Casimir inequalities for a spin-½ Heisenberg strip with three sites and two octagons per cell

Each cell n ∈ ℤ has spins aₙ, bₙ and cₙ of length ½ (ħ = 1), and

H = Σₙ [aₙ·bₙ + bₙ·cₙ₊₁ + aₙ·cₙ + cₙ·aₙ₊₂].

Bound the ground-state energy per cell, e, in exact rationals by adding angular momenta.

Bounds and percentage ranges are rounded outwards (lower ends down, upper ends up), but a fraction's decimal after ≈ is rounded to the nearest. The gap and percentages come from the printed bounds.

Averaged over n, let x = ⟨aₙ·bₙ + bₙ·cₙ₊₁⟩/2, y = ⟨aₙ·cₙ⟩ and z = ⟨cₙ·aₙ₊₂⟩, so that e = 2x + y + z. A block here is two groups of spins, with one coupling inside each and one between them. The pairs in a group of total length A add up to [A(A + 1) − Σs(s + 1)]/2, and groups of lengths A ≥ B have a scalar product in [−B(A + 1), AB]. A block's lowest level, averaged over its images under the lattice's symmetries, is a linear inequality on the means, and a linear program combines these.

Single bonds give x ≥ −3/4, y ≥ −3/4 and z ≥ −3/4, so e ≥ −3/2 − 3/4 − 3/4 = −3.

Blocks of three spins:
- a₁·(b₁ + c₁) ≥ −½×(1 + 1), so x + y ≥ −1 (the last optimum had −3/2).
- a₃·(c₁ + b₃) ≥ −½×(1 + 1), so x + z ≥ −1 (was −3/2).
Then e = (x + y) + (x + z) ≥ −1 − 1 = −2. An optimal point is x = −1/2, y = −1/2, z = −1/2.

Blocks of up to four spins:
- b₁·(a₁ + c₂) ≥ −½×(1 + 1), so x ≥ −1/2.
- a₃·(c₁ + b₃ + c₃) ≥ −½×(3/2 + 1), so x + y + z ≥ −5/4 (was −3/2).
Then e = x + (x + y + z) ≥ −1/2 − 5/4 = −7/4 = −1.75. An optimal point is x = −1/2, y = −1/2, z = −1/4. Such blocks of five or six gain nothing in x, y and z alone.

All two-group blocks of up to six among nine consecutive spins (ordered a₁, b₁, c₁, a₂, …), with 17 unknowns, stay at −7/4.

From above, take products of blocks in which two groups at full length are coupled to their least total spin. The projection theorem gives the moments, and a bond between blocks has their product. Periods of 1, 2 and 3 cells were searched.
- Single spins, repeated every two cells: point a₁, b₂, c₂ up and b₁, c₁, a₂ down. Then x = −1/4, y = −1/4 and z = −1/4, so e ≤ −1.
- Pairs, repeated every two cells: couple a₁ with c₁ to a singlet, so that ⟨a₁·c₁⟩ = −3/4; likewise b₁ with c₂; likewise a₂ with b₂. Then x = (2×0 − 2×3/4)/4 = −3/8, y = (−3/4 + 0)/2 = −3/8 and z = 0, so e ≤ −9/8 = −1.125.
- Up to five spins, repeated every two cells: couple a₁ + c₂ (spin 1) with b₁ to total spin ½, pointing up, so that, for example, ⟨a₁·b₁⟩ = −1/2, ⟨aᶻ₁⟩ = 1/3 and ⟨bᶻ₁⟩ = −1/6; likewise a₂ + c₃ with b₂, pointing down. Then x = −1/2, y = −1/9 and z = −1/9, so e ≤ −11/9 ≈ −1.2222.

Numerically, locally translation-invariant density matrices on 11 spins certify e ≥ −1.594 (1 s for the best cluster tried), and a matrix-product state of bond dimension 32 certifies e ≤ −1.517 (2 s). The gap between the rational bounds −7/4 and −11/9 is 0.528, about 35% of |e| ≈ 1.517. By the numerical bounds, the rational lower bound's own error is 29 to 45% of that gap.

The matrix-product state has x = −0.428, y = −0.343 and z = −0.319 (uncertified). Its excess over −7/4, which includes its own error, is the sum of each inequality's slack times its multiplier:

inequality | slack | multiplier | product
x ≥ −1/2 | 0.072 | 1 | 0.072
x + y + z ≥ −5/4 | 0.160 | 1 | 0.160

These products, from the rounded means, add up to 0.232.

With coupling J on the z bonds, e = 2x + y + Jz. The inequalities above give:

J | optimal x, y, z | e ≥
0 to 1 | −1/2, −1/2, −1/4 | −3/2 − (1/4)J
1 to 2 | −1/2, −1/4, −1/2 | −5/4 − (1/2)J
2 to 4 | −1/4, −1/4, −3/4 | −3/4 − (3/4)J